Barta bounds for the 4fπ level of NBe¹⁰⁺ at R = 2.5

An electron in ℝ³ has H = −½Δ − 7/r_A − 4/r_B in atomic units, with A and B fixed 2.5 apart. With ξ = (r_A+r_B)/2.5 and η = (r_B−r_A)/2.5, 4fπ is ρe^(iφ)f(ξ)g(η), in cylindrical ρ and φ, where f has no node and g has 2 nodes. We enclose its energy E without any integral.

Bounds are rounded outwards (lower ones down, upper ones up). Gaps come from the printed bounds.

For E = −(8/25)p², 2r_Ar_B(H−E) acts on fg as the sum of
X = −(ξ²−1)∂² − 4ξ∂ + p²(ξ²−1) − 27.5ξ and Y = −(1−η²)∂² + 4η∂ + p²(1−η²) − 7.5η.
X's lowest eigenvalue α and Y's third β grow with p and cancel at 4fπ, so α + β ≥ 0 at some p proves E ≥ −(8/25)p². Barta's inequality, applied between the nodes, keeps them within the ranges of Xf/f and Yg/g for trial functions with the right numbers of nodes. These ratios have poles unless Xf and Yg vanish at the nodes.

From below, take p = 3.62, t = (ξ−1)/(ξ+1) in [0,1), and f = (ξ+1)^(1.8) e^(−3.62ξ)h(t). Then Xf/f has the term (7.24×3.8 − 27.5)ξ ≥ 0.012, and the rest is −16.632 − 5.04t − [t(1−t)²h″ + (2 − 12.88t − 3.6t²)h′]/h. Put h = exp(∫v dt) with v = 0.36. That makes the rest
−17.352 − 0.5328t + 1.5552t² − 0.1296t³,
whose turning and end values are −17.3520 at t = 0, −17.3983 at 0.18 and −16.4592 at 1. Adding the ξ term's 0.012, α ≥ −17.387.
Put g = (η+0.23)(η−0.71)exp(∫v dη) with v = ℓ + (η+0.23)(η−0.71)(−0.29 − 0.13η), where ℓ ≈ 0.8770 + 1.2995η has the least degree that makes Yg vanish at −0.23 and 0.71. Then Yg/g = 13.1044 − 7.5η − 13.1044η² − (1−η²)(2.3144 + 2.2438η + 1.3206η² − 0.9049η³ − 0.3278η⁴ + 0.0592η⁵ + 0.0169η⁶) + 4η(0.9244 + 1.4599η − 0.2276η² − 0.13η³) − (−6.8132 − 5.7908η − 5.9963η² + 1.0352η³ + 0.52η⁴), the last bracket coming from differentiating the factor (η+0.23)(η−0.71). That is
17.6032 − 0.2555η − 0.2746η² + 1.2031η³ + 0.6083η⁴ − 0.9641η⁵ − 0.3447η⁶ + 0.0592η⁷ + 0.0169η⁸,
whose turning and end values are 17.5665 at η = −1, 17.4810 at −0.81, 17.6353 at −0.22, 17.5352 at 0.34, 17.7119 at 0.88 and 17.6519 at 1. So β ≥ 17.480, α + β ≥ 0.093, and E ≥ −(8/25)(3.62)² ≥ −4.194. Here and below, coefficients are shown rounded, but each step and value uses the exact ones.

From above, take p = 3.58, and f = (ξ+1)^(1.84) e^(−3.58ξ)h(t). Then Xf/f has the term (7.16×3.84 − 27.5)ξ ≤ −0.0056, and the rest is −16.8544 − 5.2256t − [t(1−t)²h″ + (2 − 12.64t − 3.68t²)h′]/h. Put h = exp(∫v dt) with v = 0.32. That makes the rest
−17.4944 − 1.2832t + 1.3824t² − 0.1024t³,
whose turning and end values are −17.4944 at t = 0, −17.8033 at 0.49 and −17.4976 at 1. Adding the ξ term's −0.0056, α ≤ −17.500.
Put g = (η+0.236)(η−0.706)exp(∫v dη) with v = ℓ + (η+0.236)(η−0.706)(−0.309 − 0.164η), where ℓ ≈ 0.8603 + 1.2653η has the least degree that makes Yg vanish at −0.236 and 0.706. Then Yg/g = 12.8164 − 7.5η − 12.8164η² − (1−η²)(2.2693 + 2.1583η + 1.1524η² − 0.9660η³ − 0.4178η⁴ + 0.0761η⁵ + 0.0269η⁶) + 4η(0.9118 + 1.4378η − 0.2319η² − 0.164η³) − (−6.8594 − 5.7126η − 6.0076η² + 1.0818η³ + 0.656η⁴)
= 17.4066 − 0.2984η + 0.0593η² + 1.1147η³ + 0.2582η⁴ − 1.0421η⁵ − 0.4447η⁶ + 0.0761η⁷ + 0.0269η⁸,
whose turning and end values are 17.4560 at η = −1, 17.4307 at −0.84, 17.4796 at −0.38, 17.3516 at 0.29, 17.4548 at 0.74 and 17.1566 at 1. So β ≤ 17.480, α + β ≤ −0.02, and E ≤ −(8/25)(3.58)² ≤ −4.101.

At p = 3.62, α's floor −17.387 becomes −21.66 without the coefficient 0.36. At p = 3.62, β's floor 17.480 becomes 16.87 with the node −0.23 at −0.28, 16.25 with the node −0.23 at −0.18, 12.55 with the node 0.71 at 0.66, 14.76 with the node 0.71 at 0.76, 16.03 without the coefficient −0.29 and 17.32 without the coefficient −0.13. Without (ξ+1)^(1.8), Xf/f would fall like −13.02ξ and give no bound.

Tuning p, the nodes and the polynomials in the two exponents, of the listed degrees in t and η, gives these bounds on E. It starts from a fit to the finite-difference results below. The slack is how far the floors lie under α and β at the true p.
degrees | lower | upper | gap/(−E) | slack under α, β | time
0, 2 | −5.00 | −3.85 | 28% | 4, 0.5 | 50 ms
0, 3 | −4.93 | −3.92 | 24% | 4, 0.1 | 60 ms
1, 4 | −4.164 | −4.108 | 1.3% | 0.01, 0.03 | 70 ms
1, 5 | −4.158 | −4.121 | 0.89% | 0.01, 0.007 | 90 ms
2, 6 | −4.1552 | −4.1530 | 0.053% | 0.002, 0.003 | 70 ms
3, 8 | −4.15419 | −4.15405 | 0.0034% | 1×10⁻⁵, 0.0002 | 0.1 s
4, 10 | −4.1541439 | −4.1541369 | 0.00017% | 3×10⁻⁶, 1×10⁻⁵ | 0.1 s

Finite differences, uncertified, give E ≈ −4.15414 and α = −β ≈ −17.49, with g vanishing at η ≈ −0.234 and 0.708.